A semiclassical series with a proved remainder for a deep well in four dimensions

(a) A particle in four dimensions has H = −∇² + V with V = g²F² and F = 4r³ + 3r (ħ²/2m = 1). E₀ is its lowest energy. Enclose E₀ for every g > 0.
(b) E₀ is its lowest energy with angular momentum ℓ = 3. The rest is as in (a).

Bounds are rounded outwards (lower ones down, upper ones up). Percentage gaps come from the rounded numbers as printed.

(a) The ground state has no node, so work among radial states. Here ∇²ψ = ψ″ + 3ψ′/r, with weight r³.

If exp(−∫W) decays, E₀ lies between the extremes of the local energy U = V + div W − W², where div W = W′ + 3W/r. With W = gF + W₁, U = g(div F − 2FW₁) + A, where A = div W₁ − W₁². F grows while the corrections stay bounded, so the decay is assured.

Here div F = 24r² + 12, which is 12 where F = 0. W₁ = 12r/(4r² + 3) makes the bracket equal to that everywhere, and A = −48(r² − 3)/(4r² + 3)². Now
  (4r² + 3)²(A + 1/5) = 16r⁴/5 − 216r²/5 + 729/5 = (16/5)(r² − 27/4)² ≥ 0
  (4r² + 3)²(16 − A) = 256r⁴ + 432r² ≥ 0
so 12g − 1/5 ≤ E₀ ≤ 12g + 16.

Next add W₂/g, with W₂ = (A − 16)/(2F) = −8r(16r² + 27)/(4r² + 3)³. Then U = 12g + 16 + B/g − W₂²/g², where B = div W₂ − 2W₁W₂ = 96(32r⁴ + 48r² − 27)/(4r² + 3)⁴. Now
  (4r² + 3)⁴(B + 32) = 8192r⁸ + 24576r⁶ + 30720r⁴ + 18432r² ≥ 0
  (4r² + 3)⁴(32/15 − B) = 8192r⁸/15 + 8192r⁶/5 − 6144r⁴/5 − 18432r²/5 + 13824/5 = (8192/15)(r⁴ + 3r²/2 − 9/4)² ≥ 0
  (4r² + 3)⁶(4 − W₂²) = 16384r¹² + 73728r¹⁰ + 138240r⁸ + 121856r⁶ + 22464r⁴ − 23328r² + 2916 = 16384r⁸(r² + 9/4)² + (r² − 1/5)²(55296r⁴ + 719872r²/5 + 72900) + 123548r⁴/25 + 9128r²/125 ≥ 0
so 12g + 16 − 32/g − 4/g² ≤ E₀ ≤ 12g + 16 + 32/(15g).

The earlier formula gives the better lower bound at g = 2, and the better upper bound at g = 2, 8 and 32. At three couplings, the best bounds on E₀ and their gap as a share of the energy itself are
g | lower | upper | numerical (uncertified) | gap
2 | 23.8 | 40.0 | 34.2 | 47%
8 | 107.9 | 112.0 | 109.4 | 3.7%
32 | 398.99 | 400.00 | 399.12 | 0.25%

(b) Writing ψ = r³Yf(r), with Y a spherical harmonic, makes f a radial function in 10 dimensions, with ∇²f = f″ + 9f′/r and weight r⁹.

If exp(−∫W) decays, E₀ lies between the extremes of the local energy U = V + div W − W², where div W = W′ + 9W/r.

Here div F = 48r² + 30, which is 30 where F = 0. W₁ = 24r/(4r² + 3) makes the bracket equal to that everywhere, and A = 48(4r² + 15)/(4r² + 3)². Now
  (4r² + 3)²A = 192r² + 720 ≥ 0
  (4r² + 3)²(80 − A) = 1280r⁴ + 1728r² ≥ 0
so 30g ≤ E₀ ≤ 30g + 80.

At three couplings, the last bounds on E₀ and their gap as a share of the energy itself are
g | lower | upper | numerical (uncertified) | gap
4 | 120 | 200 | 171 | 47%
16 | 480 | 560 | 547 | 15%
64 | 1920 | 2000 | 1996 | 4.0%